Contact forces on a line: energy bounds for AABB and AAABB with masses 2 : 1

Particles on a continuous line, at zero total momentum, have H = Σpᵢ²/2mᵢ − Σgᵢⱼ δ(xᵢ − xⱼ), with ħ = 1, masses m_A = 2 and m_B = 1, and couplings g_AA = 0, g_AB = 4 and g_BB = 1. Like particles are bosons. Bound the bottom E of the spectrum of AABB and AAABB, and test its stability.

Bounds given as decimals are rounded outwards (lower ones down, upper ones up), and decimal values of ε down. Percentages come from the printed numbers.

Pairs. If the kinetic energy is shared out as Σaᵢⱼpᵢⱼ², with pᵢⱼ conjugate to xᵢ − xⱼ, each attractive pair contributes at least −g²/4a. With μ the reduced mass, the naive a = 1/[2μ(N − 1)], for N particles, drops the pairs' overall motion, and Hall and Post's a = (mᵢ + mⱼ)/(2μΣm) does not. Their optimized version also mixes spectators' momenta into each pᵢⱼ (particles are numbered alphabetically). Percentages are gaps to the best upper bound, relative to its size.
For AABB, the attractive pairs AB and BB get a = (1/4, 1/3) and E ≥ 4 × (−16) − 3/4 = −259/4 (124%), or a = (3/8, 1/3) and E ≥ 4 × (−32/3) − 3/4 = −521/12 (50%). With p₁₃ = (p₁ − p₃)/2 + (1/226)p₂ + (33/226)p₄ and p₃₄ = (p₃ − p₄)/2, the shares can be a = (0.5089, 0.1504), rounded down, and E ≥ −33.11 (14%).
For AAABB, the attractive pairs AB and BB get a = (3/16, 1/4) and E ≥ 6 × (−64/3) − 1 = −129 (172%), or a = (9/32, 1/4) and E ≥ 6 × (−128/9) − 1 = −259/3 (82%). With p₁₄ = (p₁ − p₄)/2 − (5/153)(p₂ + p₃) + (4/51)p₅ and p₄₅ = (p₄ − p₅)/2, the shares can be a = (0.43918, 0.11833), rounded down, and E ≥ −56.77 (20%).

Orderings. Cut space into the orderings of the particles, and split each contact's g into shares y and y′ for the two orderings that meet there. In one ordering, give the particles numbers u that step up by y from left to right. Completing the squares |∂ᵢΨ + 2mᵢuᵢΨ|², with Σmu shifted to 0, absorbs those shares and leaves the energy ε = −2[Σmu² − (Σmu)²/Σm], so E ≥ min ε. One choice is y = g/2. Another is Barta's, 2mᵢuᵢ = −∂ᵢ ln ψ for ψ = exp(−Σκᵢⱼ|xᵢ − xⱼ|) with κ = μg, and then ε is ψ's local energy. Mirror images are counted together.
For AABB, κ = 0 (AA), 8/3 (AB) and 1/2 (BB).
ordering | ε for y = g/2 | 2mu from ψ | its ε
AABB | −55/4 | −16/3, −16/3, 29/6, 35/6 | −515/12
ABAB | −176/3 | −16/3, −1/2, 0, 35/6 | −97/4
ABBA | −163/4 | −16/3, −1/2, 1/2, 16/3 | −521/36
BAAB | −16 | −35/6, 0, 0, 35/6 | −1225/36
Halving is limited by ABAB, where u = (0, 2, 4, 6) and E ≥ −2[72 − 16²/6] = −176/3 (103%). Barta's choice is limited by AABB, and gives E ≥ −515/12 (48%).
For AAABB, κ = 0 (AA), 8/3 (AB) and 1/2 (BB).
ordering | ε for y = g/2 | 2mu from ψ | its ε
AAABB | −247/16 | −16/3, −16/3, −16/3, 15/2, 17/2 | −1027/12
AABAB | −80 | −16/3, −16/3, 13/6, 0, 17/2 | −1897/36
AABBA | −895/16 | −16/3, −16/3, 13/6, 19/6, 16/3 | −1033/36
ABAAB | −64 | −16/3, −19/6, 0, 0, 17/2 | −193/4
ABABA | −144 | −16/3, −19/6, 0, 19/6, 16/3 | −97/4
BAAAB | −16 | −17/2, 0, 0, 0, 17/2 | −289/4
Halving is limited by ABABA, where u = (0, 2, 4, 6, 8) and E ≥ −2[200 − 32²/8] = −144 (204%). Barta's choice is limited by AAABB, and gives E ≥ −1027/12 (81%).

Best shares. Maximizing min ε, with y + y′ ≥ g at each contact, is a convex problem, whose solution is rounded here. The last column compares its multipliers with the orderings' probabilities in the best one-term trial state, each rounded so that they add up to 1. For AABB:
ordering | y | ε | probability
AABB | 0, 3.06, 0.5 | −29.47 | 0.304 / 0.253
ABAB | 1.29, 0.94, 2.34 | −29.49 | 0.347 / 0.373
ABBA | 1.66, 0.5, 1.66 | −29.44 | 0.129 / 0.171
BAAB | 2.71, 0, 2.71 | −29.38 | 0.220 / 0.203
So E ≥ −29.49, and with six decimals in y, E ≥ −29.46 (1.9%, 0.06 s).
For AAABB:
ordering | y | ε | probability
AAABB | 0, 0, 3.79, 0.5 | −49.22 | 0.182 / 0.133
AABAB | 0, 2.08, 0.21, 2.96 | −49.30 | 0.206 / 0.190
AABBA | 0, 2.48, 0.5, 1.04 | −49.15 | 0.166 / 0.210
ABAAB | 0.49, 1.92, 0, 3.28 | −49.13 | 0.225 / 0.233
ABABA | 0.72, 1.52, 1.52, 0.72 | −49.39 | 0.094 / 0.128
BAAAB | 3.51, 0, 0, 3.51 | −49.29 | 0.127 / 0.106
So E ≥ −49.39, and with six decimals in y, E ≥ −49.23 (3.9%, 0.03 s).

Upper bounds. The state exp(−Σ c × gap between neighbours) is continuous if each rate c depends only on the two groups that the gap separates, and an ordering then has weight Π1/c, as does its mirror image.
For AABB, ψ has c = 16/3 (A|ABB), 35/6 (B|AAB), 32/3 (AA|BB) and 35/6 (AB|AB), and the weighted mean of its ε gives E ≤ −27.90. Rates (6.1, 5.6, 9.9, 6.7) give −28.68, and a sum of six such terms gives −28.92 (2.8 s).
For AAABB, ψ has c = 16/3 (A|AABB), 17/2 (B|AAAB), 32/3 (AA|ABB), 17/2 (AB|AAB) and 16 (BB|AAA), and the weighted mean of its ε gives E ≤ −44.53. Rates (6.9, 7.6, 12, 9.8, 14) give −47.11, and a sum of six such terms gives −47.39 (1 s).

Result. The same method bounds the fragments, whose energies are the break-up thresholds. For AABB, −29.46 ≤ E ≤ −28.92. The thresholds obey E(ABB) ≥ −12.55, E(AAB) ≥ −12.23, E(AB) + E(AB) ≥ −10.67 and E(BB) + E(AA) ≥ −0.25, so AABB is stable by at least 16. For AAABB, −49.23 ≤ E ≤ −47.39. The thresholds obey E(AABB) ≥ −29.46, E(AAAB) ≥ −20.02, E(AAB) + E(AB) ≥ −17.56 and E(ABB) + E(AA) ≥ −12.55, and the rest are no lower than the last, so AAABB is stable by at least 17.